Building Bazley's bound for ¹Σ⁺, ³Σ⁺ and ³Π in two electrons on charges 5/2 and 1/2 at R = 0.8 bohr

Two electrons move in the continuum around fixed point charges: X(1) and X(2) are a distance R apart, where R = 0.8. In atomic units Ĥ = h₁ + h₂ + 1/r₁₂, with h = −∇²/2 − (5/2)/r_X(1) − (1/2)/r_X(2). Energies omit the Coulomb energy among the centres, (5/4)/0.8 = 1.5625. The point group is C∞v, of whose rotations about the z axis only multiples of 45° are used to sort the states. In each of the sectors ¹Σ⁺ (totally symmetric), ³Σ⁺ and ³Π (transforming like x), the levels are E₀ ≤ E₁ ≤ …, with each multiplet counted once. Which configurations carry the lower bound on E₀?

Bounds are rounded outwards (lower ones down, upper ones up). Gaps and percentages come from the printed numbers.

The states of h below −0.24 are counted by the eigenvalues above 1 of its Birman–Schwinger kernel. Expanding that in 1300 Sturmians, with a bound on the rest, shows that eigenvalue number 31 is at most 0.878, so there are only 30: 10×σ + 6×π + 3×δ + φ. Gaussian orbitals |i⟩ approximate those, and 5×σ + 3×π + δ more, marked °, allow for correlation. Bounds on their residuals prove h ≥ Σ eᵢ|i⟩⟨i| − 0.24(1 − P), where P projects on all 43. These are the main ones used below, with their radius about the centre of charge, their mean inverse distance from each kind of centre (which shows where they sit) and their e:

orbital | √⟨r²⟩ | ⟨1/r_X(1)⟩ | ⟨1/r_X(2)⟩ | e
1σ | 0.678 | 2.53 | 1.26 | −3.735
2σ | 1.75 | 0.80 | 0.97 | −1.206
1π | 1.90 | 0.71 | 0.64 | −1.082
3σ | 2.35 | 0.68 | 0.50 | −1.018
4σ | 4.3 | 0.35 | 0.39 | −0.522
5σ | 3.7 | 0.34 | 0.35 | −0.506
2π | 3.7 | 0.34 | 0.34 | −0.503
3π | 4.6 | 0.32 | 0.30 | −0.488
6σ | 5.1 | 0.31 | 0.25 | −0.467
7σ | 7.9 | 0.19 | 0.21 | −0.290
6π | 8.3 | 0.18 | 0.17 | −0.276
10σ | 8.9 | 0.18 | 0.15 | −0.268
11σ° | 4.4 | 0.54 | 0.71 | −0.061
7π° | 4.5 | 0.52 | 0.47 | −0.052
12σ° | 4.4 | 0.64 | 0.49 | −0.012
14σ° | 1.2 | 1.92 | 1.41 | 2.133
9π° | 1.2 | 1.93 | 1.05 | 2.137
15σ° | 1.0 | 4.42 | 1.20 | 3.156

Without repulsion a configuration has its bare energy, the sum of its e. A state with an electron outside P is only known to lie above −3.735 − 0.24 = −3.975, a ceiling on every bound from these orbitals. Bazley's projection restores part of the repulsion: by Cauchy–Schwarz, 1/r₁₂ is at least the operator that is (Q r₁₂ Q)⁻¹ on a set Q of configurations and 0 elsewhere, so that replacement lowers every level. A bound is set either by an eigenvalue of the matrix inside Q or by something left outside. Q starts from the lowest configuration. Each later step adds the lowest one outside if that holds the bound down, and otherwise the one that gains most at that step. The first few give a certificate: with their bare energies D on a diagonal and a rounded matrix M ≥ Q r₁₂ Q, completing squares in D + M⁻¹ − x leaves as many negative ones as there are eigenvalues below x. That is done with the exact M⁻¹ and shown rounded, without terms under 0.0005, and rounding M and x can leave it a little below the table's row for the same configurations. The conclusions use each table's last row, and not these short certificates.

¹Σ⁺ has 15·16/2 (σ⊗σ) + 9·10/2 (π⊗π) + 4·5/2 (δ⊗δ) + 1·2/2 (φ⊗φ) = 176 configurations. From above, 128 correlated Gaussians give −6.0203, which leaves 1.4497 to recover from bare (1σ)².

added to Q | its bare energy | bound set by | E₀ ≥ | recovered
(1σ)² | −3.735 − 3.735 = −7.470 | Q's matrix | −6.298 | 80.8%
1σ 3σ | −3.735 − 1.018 = −4.753 | Q's matrix | −6.272 | 82.6%
1σ 15σ° | −3.735 + 3.156 = −0.579 | Q's matrix | −6.243 | 84.6%
1σ 12σ° | −3.735 − 0.012 = −3.747 | Q's matrix | −6.227 | 85.7%
1σ 6σ | −3.735 − 0.467 = −4.202 | Q's matrix | −6.213 | 86.7%
1σ 10σ | −3.735 − 0.268 = −4.003 | Q's matrix | −6.198 | 87.7%
(9π°)² | 2.137 + 2.137 = 4.274 | Q's matrix | −6.190 | 88.3%
all 176 |  | Q's matrix | −6.087 | 95.4%

For the first three, with x = −6.245:

rows of M | rows of M⁻¹, to four decimals | diagonal of D + M⁻¹ − x
0.854  −0.230  −0.135 | 1.2417  0.1423  0.2049 | 0.0167
−0.230  2.218  −0.147 | 0.1423  0.4720  0.0963 | 1.9640
−0.135  −0.147  0.920 | 0.2049  0.0963  1.1324 | 6.7984

The quadratic form is about 6.798(v₃ + 0.030v₁ + 0.014v₂)² + 1.963(v₂ + 0.071v₁)² + 0.0006v₁². Outside Q nothing is below 1σ 2σ at −4.941, so E₀ ≥ −6.245, against the table's −6.243.

³Σ⁺ has 15·14/2 (σ⊗σ) + 9·8/2 (π⊗π) + 4·3/2 (δ⊗δ) = 147 configurations. From above, 256 correlated Gaussians give −4.3488, which leaves 0.5922 to recover from bare 1σ 2σ.

added to Q | its bare energy | bound set by | E₀ ≥ | recovered
1σ 2σ | −3.735 − 1.206 = −4.941 | 1σ 3σ | −4.753 | 31.7%
1σ 3σ | −3.735 − 1.018 = −4.753 | Q's matrix | −4.395 | 92.2%
1σ 4σ | −3.735 − 0.522 = −4.257 | Q's matrix | −4.389 | 93.2%
1σ 11σ° | −3.735 − 0.061 = −3.796 | Q's matrix | −4.385 | 93.9%
1σ 7σ | −3.735 − 0.290 = −4.025 | Q's matrix | −4.381 | 94.6%
2σ 3σ | −1.206 − 1.018 = −2.224 | Q's matrix | −4.379 | 94.9%
1σ 14σ° | −3.735 + 2.133 = −1.602 | Q's matrix | −4.377 | 95.2%
all 147 |  | Q's matrix | −4.354 | 99.1%

For the first three, with x = −4.39:

rows of M | rows of M⁻¹, to four decimals | diagonal of D + M⁻¹ − x
1.812  −0.100  −0.492 | 0.5716  0.0231  0.0680 | 0.0206
−0.100  2.263  0.071 | 0.0231  0.4431  −0.0049 | 0.0801
−0.492  0.071  4.110 | 0.0680  −0.0049  0.2515 | 0.3845

The quadratic form is about 0.385(v₃ + 0.177v₁ − 0.013v₂)² + 0.0800(v₂ + 0.300v₁)² + 0.0014v₁². Outside Q nothing is below 1σ 5σ at −4.241, so E₀ ≥ −4.39, against the table's −4.389.

³Π has 15·9 (σ⊗π) + 9·4 (π⊗δ) + 4·1 (δ⊗φ) = 175 configurations. From above, 128 correlated Gaussians give −4.2541, which leaves 0.5629 to recover from bare 1σ 1π.

added to Q | its bare energy | bound set by | E₀ ≥ | recovered
1σ 1π | −3.735 − 1.082 = −4.817 | Q's matrix | −4.294 | 92.9%
1σ 3π | −3.735 − 0.488 = −4.223 | Q's matrix | −4.290 | 93.6%
1σ 7π° | −3.735 − 0.052 = −3.787 | Q's matrix | −4.285 | 94.5%
1π 3σ | −1.082 − 1.018 = −2.100 | Q's matrix | −4.282 | 95.0%
1σ 6π | −3.735 − 0.276 = −4.011 | Q's matrix | −4.279 | 95.6%
1σ 9π° | −3.735 + 2.137 = −1.598 | Q's matrix | −4.276 | 96.1%
3σ 9π° | −1.018 + 2.137 = 1.119 | Q's matrix | −4.275 | 96.3%
all 175 |  | Q's matrix | −4.259 | 99.1%

For the first three, with x = −4.286:

rows of M | rows of M⁻¹, to four decimals | diagonal of D + M⁻¹ − x
1.912  −0.551  −0.289 | 0.5556  0.0811  0.0610 | 0.0246
−0.551  4.324  −0.728 | 0.0811  0.2513  0.0573 | 0.3143
−0.289  −0.728  3.599 | 0.0610  0.0573  0.2944 | 0.7934

The quadratic form is about 0.793(v₃ + 0.077v₁ + 0.072v₂)² + 0.310(v₂ + 0.247v₁)² + 0.0010v₁². Outside Q nothing is below 1σ 2π at −4.238, so E₀ ≥ −4.286, against the table's −4.285.

Taking out of the full Q every configuration with an orbital of one symmetry lowers the bounds by:

orbitals | ¹Σ⁺ | ³Σ⁺ | ³Π
σ | 1.383 (to bare (1σ)²) | 0.587 (to bare 1σ 2σ) | 0.558 (to bare 1σ 1π)
π | 0.047 | 0.006 | 0.558 (to bare 1σ 1π)
δ | 0.001 | under 0.001 | 0.005
φ | under 0.001 | unused | under 0.001

The full bounds took 10 s. In the vector that attains each (uncertified), the slack comes from the projected repulsion and from replacing h by e. Those two parts reach from the unrounded bound up to that vector's own true energy, and so need not add up to the gap to the Gaussians' upper bound. That gap is also given relative to the ionization energy (the ion's ground energy, from a separate trial function, less this level's upper bound: −3.735 + 6.020 = 2.285 for ¹Σ⁺, −3.735 + 4.348 = 0.613 for ³Σ⁺, −3.735 + 4.254 = 0.519 for ³Π).

sector | leading weights | true − projected repulsion | ⟨h₁ + h₂⟩ − bare | gap
¹Σ⁺ | (1σ)² 0.972, 1σ 3σ 0.013, 1σ 2σ 0.0039 | 1.3572 − 1.2851 = 0.0721 | 0.0036 | 0.0667 (2.9%)
³Σ⁺ | 1σ 2σ 0.809, 1σ 3σ 0.117, 1σ 4σ 0.057 | 0.5104 − 0.5075 = 0.0029 | 0.0050 | 0.0052 (0.85%)
³Π | 1σ 1π 0.891, 1σ 3π 0.093, 1σ 7π° 0.0060 | 0.4894 − 0.4866 = 0.0028 | 0.0036 | 0.0049 (0.94%)